The 4pπ level of KF²⁷⁺ at R = 0.5 bohr

An electron in ℝ³ has H = −½Δ − 19/r_A − 9/r_B in atomic units, with A and B fixed 0.5 apart. In ξ = (r_A+r_B)/0.5 and η = (r_B−r_A)/0.5, 4pπ has axial angular momentum m = 1, 2 nodes in ξ and no node in η. We enclose the 4pπ eigenvalue E.

Bounds are rounded outwards (lower ones down, upper ones up). Gaps and percentages come from the printed numbers, unless stated otherwise.

At R = 0 the level is the 4p state of charge 28, at −49/2. At large R, 4pπ becomes A's n = 4 parabolic state with n₁ = 2, n₂ = 0, at −361/32.

With E = −8p², 2r_Ar_B(H−E) splits into
X = −∂(ξ²−1)∂ + 1/(ξ²−1) + p²(ξ²−1) − 14ξ on ξ > 1 and Y = −∂(1−η²)∂ + 1/(1−η²) + p²(1−η²) − 5η on |η| < 1.
Let α be X's third eigenvalue, and β Y's lowest. Both grow with p, and they cancel at the p of 4pπ. So any p and λ with α ≥ λ ≥ −β prove E ≥ −8p², and the reverse inequalities prove the reverse.

For a lower bound take p = 1.555 and λ = −2.5, and put ν = 14/2p = 1400/311 and x = 3.11(ξ−1). Expand in Laguerre functions, f = √x e^(−x/2) Σ cₖLₖ⁽¹⁾(x), whose squared norms go as the binomials C(k+1,1). X is the diagonal 6.22(k+1) − ν(ν−1) − 14, plus D†D with D = x d/dx + x/2 − 1089/311, minus 1.555/(x+6.22). D†D is a sum of squares that link neighbouring k. The last term is −1/4 plus more squares, since f²x/(x+6.22) is the minimum of (f−d)² + xd²/6.22 over a second series d with coefficients dₖ. Dropping the squares that reach k ≥ 4 can only lower X + 2.5. It leaves a diagonal tail ≥ 3.58 and this form, exact in the proof and rounded here:
−21.29c₀² − 30.15c₁² − 26.56c₂² − 10.53c₃² + (3.002c₀ + 2c₁)² + 2(2.002c₁ + 3c₂)² + 3(1.002c₂ + 4c₃)² + 0.25(c₀ − d₀)² + 0.5(c₁ − d₁)² + 0.75(c₂ − d₂)² + (c₃ − d₃)² + 0.08039(d₀ − d₁)² + 0.2412(d₁ − d₂)² + 0.4823(d₂ − d₃)².
Gaussian elimination, here and below on the exact form, gives the pivots 0.330 (d₀), −12.2 (c₀), 0.802 (d₁), −15.0 (c₁), 1.40 (d₂), 4.25 (c₂), 1.30 (d₃), 4.43 (c₃). Each negative one counts an eigenvalue under λ, and with 2 negative pivots, α ≥ −2.5.

On series Σ (2l+1)uₗPₗ⁽¹⁾(η) of associated Legendre functions, Y − 2.5 has the form Σ C(l+1,2)[(2l+1)(l²+l−7.5)uₗ² + 5(l+2)(uₗ−uₗ₊₁)² + 2.418025(l+2)(l+3)(uₗ−uₗ₊₂)²/(2l+3)]. Dropping the squares that reach l ≥ 5 leaves a tail ≥ 22.5 and this symmetric 4×4 band matrix:
l | diagonal | to l+1 | to l+2 | pivot
1 | 4.303 | −15 | −5.803 | 4.30
2 | 73.23 | −60 | −20.73 | 20.9
3 | 404.8 | −150 | – | 89.6
4 | 1296 | – | – | 688
With no negative pivot, β ≥ 2.5 and E ≥ −8(1.555)² ≥ −19.35.

For an upper bound keep every square, but set the coefficients with k ≥ 4 or l ≥ 5 to zero, which can only raise α and β. At p = 1.54, λ = −2.7 and ν = 50/11, X + 2.7 gives
−21.51c₀² − 30.69c₁² − 27.56c₂² − 12.10c₃² + (3.045c₀ + 2c₁)² + 2(2.045c₁ + 3c₂)² + 3(1.045c₂ + 4c₃)² + 4(0.04545c₃)² + 0.25(c₀ − d₀)² + 0.5(c₁ − d₁)² + 0.75(c₂ − d₂)² + (c₃ − d₃)² + 0.08117(d₀ − d₁)² + 0.2435(d₁ − d₂)² + 0.4870(d₂ − d₃)² + 0.8117d₃²,
with pivots 0.331 (d₀), −12.2 (c₀), 0.805 (d₁), −15.1 (c₁), 1.41 (d₂), 3.88 (c₂), 2.11 (d₃), −3.66 (c₃), so α < −2.7. Y − 2.7 gives Σ C(l+1,2)[(2l+1)(l²+l−7.7)uₗ² + 5(l+2)(uₗ−uₗ₊₁)² + 2.3716(l+2)(l+3)(uₗ−uₗ₊₂)²/(2l+3)], which is about −54 at (u₁, u₂, u₃, u₄) = (14, 4, 1, 0). So β < 2.7 and E < −18.97.

Keeping N Laguerre and L Legendre terms, and tuning p, gives these bounds on E. The spreads are the distances between the two bounds on α, and on β, at the true p.
N | L | α spread | β spread | lower | upper | gap/(−E) | time
0 | 0 | – | – | −35.1 | none | – | 6 ms
4 | 2 | 7×10⁻⁵ | 3 | −22.2 | −18.9 | 17% | 8 ms
4 | 4 | 7×10⁻⁵ | 0.04 | −19.212 | −19.175 | 0.19% | 7 ms
4 | 6 | 7×10⁻⁵ | 4×10⁻⁵ | −19.17709 | −19.17698 | 0.00057% | 7 ms
5 | 8 | 4×10⁻⁶ | 1×10⁻⁸ | −19.1770183 | −19.1770148 | 1.8×10⁻⁵% | 7 ms
6 | 8 | 4×10⁻⁷ | 1×10⁻⁸ | −19.17701630 | −19.17701593 | 1.9×10⁻⁶% | 9 ms
The first row, with no squares, solves 12p + 7/p − 49/p² = 17.25. With long cuts but one whole group of squares omitted, the bound is −26.6 without D†D (39% too low), −22.8 without 5(1−η) (19% too low), −20.9 without p²(1−η²) (9.0% too low) and −19.254 without the differences of the dₖ (0.40% too low).

Uncertified, the eigenfunctions of X and Y for 4pπ have ⟨ξ⟩ = 2.588, ⟨ξ²⟩ = 9.197, ⟨η⟩ = 0.450 and ⟨η²⟩ = 0.327. So ⟨1/r_A⟩ = 4(2.588 + 0.450)/(9.197 − 0.327) = 1.37, ⟨1/r_B⟩ = 4(2.588 − 0.450)/(9.197 − 0.327) = 0.964. Their unrounded values give ⟨−½Δ⟩ = 15.5 and, by the virial theorem, dE/dR = 7.3.

Changing the number of ξ nodes from 2, cuts that reach a gap of 0.01% before rounding give:
level | ξ, η nodes | p | N | L | E
2pπ | 0, 0 | 2.8 | 2 | 7 | [−62.517, −62.515]
3pπ | 1, 0 | 2.0 | 3 | 6 | [−31.650, −31.648]
4pπ | 2, 0 | 1.5 | 4 | 5 | [−19.179, −19.176]
5pπ | 3, 0 | 1.3 | 7 | 5 | [−12.861, −12.860]
6pπ | 4, 0 | 1.1 | 11 | 5 | [−9.2204, −9.2202]
Written as −784/(2(n−δ)²), their midpoints have the quantum defects δ ≈ −0.504, −0.519, −0.521, −0.521 and −0.520.